Is there a gap in a qutrit chain with the move 00 ↔ 12?

Each site of an infinite chain has the states |0⟩, |1⟩, |2⟩, and H = Σhᵢ, where hᵢ acts on 2 consecutive sites as P₁ + (1/2)P₂, with orthogonal projectors on
P₁: 3|00⟩ − 2|12⟩
P₂: |01⟩
Bound Δ, the infimum of the positive spectrum over all finite defects and domain walls between zero-energy states.

All bounds are rounded outwards (lower ones down, upper ones up). The percentage width comes from the printed bounds.

The moves conserve the count N(1) − N(2). Up to period 3, the repeating patterns on which no term acts are 1, 2, 02, 021 and 022.

Upper bounds. H maps a finite defect in such patterns only to other shapes and positions of it, and any positive level among these is at least Δ. A search of thousands of defects for low levels gave these examples:
- …111 222… and …111 00 222… form a closed class, which stays in place. On it 13H = [[4,−6], [−6,9]]. Here there is 1 zero mode, and the next level is 1.
- …111 2 111… and …111 00 111… form a closed class, which stays in place. On it 26H = [[8,−12], [−12,31]]. Here the lowest level is (39 − √1105)/52 ≤ 0.1108.
- …111 01 222…, …111 000 222… and …111 20 222… form a closed class, which stays in place. On it 26H = [[21,−12,0], [−12,36,−12], [0,−12,8]]. Here the lowest level is at most 0.0932251, a root of 338x³ − 845x² + 462x − 36.

On 3 sites, h₁+h₂ splits the strings on which it acts into connected classes:
000 012 120: [[36,−12,−12], [−12,21,0], [−12,0,8]]/26, characteristic polynomial 338x³ − 845x² + 462x − 36, eigenvalues 0.0932, 0.651, 1.76
001 121: [[31,−12], [−12,8]]/26, characteristic polynomial 26x² − 39x + 4, eigenvalues (39 − √1105)/52, (39 + √1105)/52
002 122 (and 2 more with this spectrum): [[9,−6], [−6,4]]/13, eigenvalues 0, 1
010 (and 3 more with this spectrum): 1/2

Lower bounds. Let εₘ be the least nonzero level of m consecutive terms with open ends. Terms more than 1 apart commute, so their products are ≥ 0, and ‖h‖ ≤ 1. Squaring the block and adding its translates, as Knabe did, then gives Δ ≥ (mεₘ − 1)/(m − 1), which no length below makes positive. Gosset and Mozgunov's weights j(m + 1 − j) on the terms give (ε₇ − 1/12) at m = 7. More flexibly, a semidefinite program makes Σᵢⱼhᵢhⱼ/(m − |i − j|) − γΣhᵢ/m + Y⊗1 − 1⊗Y ≥ 0 on the block, where Y acts on the excited states of m − 1 terms, within each class of strings that they connect. Over all translates Y cancels and only distant products are missing, so H² ≥ γH and Δ ≥ γ.
m | largest matrix | εₘ ≥ | in the class of | Gosset–Mozgunov | unknowns in Y | γ | seconds
2 | 3 | 0.0932 | 000 | none | 2 | fails (≈ −0.62) | 0.02
3 | 5 | 0.0932 | 0002 | none | 16 | 0.0932250 | 0.1
4 | 8 | 0.0932 | 00020 | none | – | not run | 0.03
5 | 13 | 0.0932 | 000200 | none | – | not run | 0.1
6 | 21 | 0.0932 | 0002002 | none | – | not run | 0.2
7 | 34 | 0.0932 | 00020020 | 0.00986 | – | not run | 0.7

What mattered at m = 3. Each version of that inequality is limited by a worst block state (uncertified), whose products at distance 0, 1, … add up to about the best γ, in units of its energy. With Y = 0 it has 18, 52, 30% of its energy on successive terms (averaged over degenerate states), whereas Y forces equal shares.
version | % of its energy in the leading parts of h | products by distance | γ
Y = 0 | P₁: 75, P₂: 25 | 0.873, −1.156, ≈0 | none
no products beyond distance 1 | P₂: 70, P₁: 30 | 0.6488, −0.5849 | 0.0639
full | P₁: 63, P₂: 37 | 0.8150, −0.7218, ≈0 | 0.0932250

So 0.0932250 ≤ Δ ≤ 0.0932251, a width of under 0.001% of the upper bound.